Five particles with a power-law potential in two dimensions: the lowest level of each permutation symmetry

Five particles of equal mass move in the two-dimensional continuum at zero total momentum, with H = Σpᵢ²/2m + Σv(rᵢⱼ) over 10 pairs and v(r) = −1/√r. Units are ħ = m = 1. Functions of their positions are sorted by Young diagrams, from the symmetric [5] to the antisymmetric [1,1,1,1,1]. Bound the bottom E of the spectrum for each diagram. Which orderings follow?

Bounds and ranges are rounded outwards (lower ends down, upper ends up). Gaps come from the printed numbers.

Pairs. At zero total momentum H is the sum over pairs of ap² + v with a = 2/5 (Hall–Post), so an even pair is above that operator's lowest even level, and an odd pair above its lowest odd one (0 if there is none). These are at least −0.8763 and −0.4654. On average, even pairs outnumber odd ones by the diagram's content, Σ(column − row).
Stars. H is also half the sum, over each choice of a central particle, of the others moving independently around it in ap² + v with a = 1/4 (Lévy-Leblond). They must fill its levels as if each column of the diagram were one kind of fermion. Let Fₙ be the sum of the lowest n states; labels such as 1p count the levels within a partial wave. A column of length n then contributes [(5 − n)Fₙ + nFₙ₋₁]/2. The lowest states are at or above −1.0250 (1s), −0.5443 (1p ×2) and −0.4831 (2s).
diagram | content | even, odd pairs | pairs: E ≥
[5] | 10 | 10, 0 | −8.763
[4,1] | 5 | 7.5, 2.5 | −7.736
[3,2] | 2 | 6, 4 | −7.120
[3,1,1] | 0 | 5, 5 | −6.709
[2,2,1] | −2 | 4, 6 | −6.298
[2,1,1,1] | −5 | 2.5, 7.5 | −5.682
[1,1,1,1,1] | −10 | 0, 10 | −4.654
Stars beat pairs for none of these; for [1,1,1,1,1] they give 2.5 F₄ ≥ −6.492.

Upper bounds come from one determinant for each column, a product that has exactly that symmetry because the columns fill nested sets of oscillator orbitals, the lowest being exp(−r²/2s), filled in the order x, y, xx, xy, …. With Q quanta, their internal kinetic energy is (Q + 4)/2s, and their potential energy is a sum of Talmi integrals Iₖ, the means of v in the densities r²ᵏ exp(−r²/2s). As v is concave in r², any tangent α + λr² lies above it, and that solvable problem bounds E from the same side (envelope theory). The gap to the best lower bound is relative to the size of the lower bound.
diagram | Q | ⟨V⟩ | s | E ≤ | envelope: E ≤ | gap
[5] | 0 | 10I₀ | 0.714 | −8.408 | −6.412 | 4.1%
[4,1] | 1 | (15/2)I₀ + (5/2)I₁ | 1.05 | −7.162 | −5.526 | 7.4%
[3,2] | 2 | (23/4)I₀ + (7/2)I₁ + (3/4)I₂ | 1.44 | −6.257 | −4.893 | 12%
[3,1,1] | 2 | 5I₀ + 5I₁ | 1.46 | −6.147 | −4.893 | 8.4%
[2,2,1] | 3 | (7/2)I₀ + (11/2)I₁ + I₂ | 1.93 | −5.426 | −4.415 | 14%
[2,1,1,1] | 4 | (19/8)I₀ + (15/2)I₁ − (17/8)I₂ + (9/4)I₃ | 2.44 | −4.922 | −4.039 | 13%
[1,1,1,1,1] | 6 | (79/8)I₁ − (19/4)I₂ + (39/8)I₃ | 3.74 | −4.014 | −3.481 | 14%

What follows. The bounds order 17 of the 21 pairs of diagrams, through chains of these steps: [5] is below [4,1]; [4,1] is below [3,2], [3,1,1] and [2,2,1]; [3,2] and [3,1,1] are below [2,1,1,1]; [2,2,1] and [2,1,1,1] are below [1,1,1,1,1]. The step from [5] to [4,1] costs between 0.67 and 1.61.